Two strictly correlated electrons in a nanocrystal of 15 cubes

In continuous space, the density ρ is constant on unit cubes, listed with their lowest corners: A (0,0,0) 0.1, B (2,1,0) 0.4, C (0,0,1) 0.1, D (1,1,1) 0.1, E (2,1,1) 0.1, F (0,2,1) 0.1, G (1,2,1) 0.1, H (0,0,2) 0.1, J (1,0,2) 0.1, K (2,0,2) 0.1, L (1,1,2) 0.1, M (2,1,2) 0.1, P (0,2,2) 0.1, Q (2,2,2) 0.1, R (1,0,3) 0.3. Pairs at distance d repel with w = 1/d. V is the least mean repulsion of any plan, a joint distribution of the 2 positions with density ρ.

Bounds on V are rounded outwards (lower ones down, upper ones up). Gaps come from the printed numbers.

With ∫rρ = (3.3, 2.6, 3.8) and ∫r²ρ = 21.00, the mean d² of a pair is at most 2(21.00 − 32.09/2) = 9.91, which would need a fixed centre of mass. As w is falling and convex in d², V ≥ 0.317.

A plan on cell centres becomes a continuous one, with the same distances, when all particles slide together across their cells. This one gives V ≤ 0.369:
probability | cells | d² | repulsion, rounded
0.1 | AM | 9 | 0.333
0.1 | BL | 5 | 0.447
0.1 | BP | 9 | 0.333
0.2 | BR | 11 | 0.302
0.1 | CQ | 9 | 0.333
0.1 | DR | 5 | 0.447
0.1 | EH | 6 | 0.408
0.1 | FK | 9 | 0.333
0.1 | GJ | 5 | 0.447

For a lower bound, take any plan and round each coordinate up or down at random, independently and without bias, to a mesh of spacing h. That adds a variance of h²/6 on average, so if w″ ≤ κ the repulsion rises by at most κh²/6 for each pair and axis, or κh²/2 in all. Lowering 1/d to (3c² − d²)/(2c³) for d < c makes κ = 2/c³. Whatever the plan, each cell's weight goes equally to its corners, giving node occupations m. So for any potential u on the nodes, the rounded plan costs at least the mesh bound, Σmu + min(repulsion − Σu), minimized over all their configurations. For h = 1 and c = 3.1, with an optimal u rounded:
y = 0, z = 0, x = 0, 1: m = 0.0125, 0.0125; u = 0, 0.025
y = 1, z = 0, x = 0, 1, 2, 3: m = 0.0125, 0.0125, 0.05, 0.05; u = 0.018, 0.057, 0.074, 0.045
y = 2, z = 0, x = 2, 3: m = 0.05, 0.05; u = 0.057, 0.035
y = 0, z = 1, x = 0, 1: m = 0.025, 0.025; u = 0.044, 0.09
y = 1, z = 1, x = 0, 1, 2, 3: m = 0.025, 0.0375, 0.075, 0.0625; u = 0.074, 0.139, 0.157, 0.096
y = 2, z = 1, x = 0, 1, 2, 3: m = 0.0125, 0.0375, 0.0875, 0.0625; u = 0.064, 0.115, 0.125, 0.081
y = 3, z = 1, x = 0, 1, 2: m = 0.0125, 0.025, 0.0125; u = 0.025, 0.05, 0.06
y = 0, z = 2, x = 0, 1, 2, 3: m = 0.025, 0.0375, 0.025, 0.0125; u = 0.054, 0.105, 0.108, 0.069
y = 1, z = 2, x = 0, 1, 2, 3: m = 0.025, 0.0625, 0.075, 0.0375; u = 0.093, 0.162, 0.178, 0.111
y = 2, z = 2, x = 0, 1, 2, 3: m = 0.025, 0.0625, 0.075, 0.0375; u = 0.078, 0.145, 0.162, 0.096
y = 3, z = 2, x = 0, 1, 2, 3: m = 0.025, 0.0375, 0.025, 0.0125; u = 0.04, 0.081, 0.084, 0.045
y = 0, z = 3, x = 0, 1, 2, 3: m = 0.0125, 0.0625, 0.0625, 0.0125; u = 0.034, 0.08, 0.09, 0.046
y = 1, z = 3, x = 0, 1, 2, 3: m = 0.0125, 0.075, 0.0875, 0.025; u = 0.054, 0.105, 0.132, 0.077
y = 2, z = 3, x = 0, 1, 2, 3: m = 0.0125, 0.025, 0.0375, 0.025; u = 0.044, 0.095, 0.115, 0.066
y = 3, z = 3, x = 0, 1, 2, 3: m = 0.0125, 0.0125, 0.0125, 0.0125; u = 0.005, 0.049, 0.05, 0.022
y = 0, z = 4, x = 1, 2: m = 0.0375, 0.0375; u = 0.015, 0.025
y = 1, z = 4, x = 1, 2: m = 0.0375, 0.0375; u = 0.033, 0.049
Rounded down, Σmu is 0.1843 and the minimum is 0.1262, with particles at (2, 1, 1) and (1, 1, 4).

Finer meshes, with upper bounds from sliding plans across cells of side h (the best of which stands for V in gap/V), give
h | nodes | c | mesh bound | κh²/2, rounded up | V ≥ | V ≤ | gap/V | time
1 | 57 | 3.1 | 0.310 | 0.034 | 0.276 | 0.369 | 27% | 0.02 s
1/2 | 261 | 2.9 | 0.3291 | 0.0103 | 0.3188 | 0.3471 | 8.3% | 0.1 s
1/3 | 703 | 2.8 | 0.3335 | 0.0051 | 0.3284 | 0.3430 | 4.3% | 0.6 s
1/4 | 1473 | 2.8 | 0.3346 | 0.0029 | 0.3317 | 0.3415 | 2.9% | 3 s

Averages over the finest plan (uncertified):
one electron in | its partner's position | distance
A, around (0.5, 0.5, 0.5) | (2.2, 1.7, 2.5) | 3.0
B, around (2.5, 1.5, 0.5) | (1.2, 1.0, 3.0) | 3.0
C, around (0.5, 0.5, 1.5) | (2.6, 2.2, 2.4) | 3.0
D, around (1.5, 1.5, 1.5) | (1.7, 0.8, 3.2) | 2.7
E, around (2.5, 1.5, 1.5) | (0.4, 1.2, 2.5) | 2.9
F, around (0.5, 2.5, 1.5) | (2.4, 0.7, 2.5) | 2.9
G, around (1.5, 2.5, 1.5) | (1.7, 0.2, 2.8) | 2.8
H, around (0.5, 0.5, 2.5) | (2.7, 1.8, 1.1) | 3.0
J, around (1.5, 0.5, 2.5) | (1.9, 2.4, 1.0) | 2.8
K, around (2.5, 0.5, 2.5) | (0.7, 2.5, 1.7) | 2.9
L, around (1.5, 1.5, 2.5) | (2.1, 1.1, 0.2) | 2.8
M, around (2.5, 1.5, 2.5) | (0.4, 1.0, 0.9) | 3.0
P, around (0.5, 2.5, 2.5) | (2.5, 1.0, 1.3) | 2.9
Q, around (2.5, 2.5, 2.5) | (0.8, 0.5, 1.5) | 3.0
R, around (1.5, 0.5, 3.5) | (2.0, 1.7, 0.9) | 3.1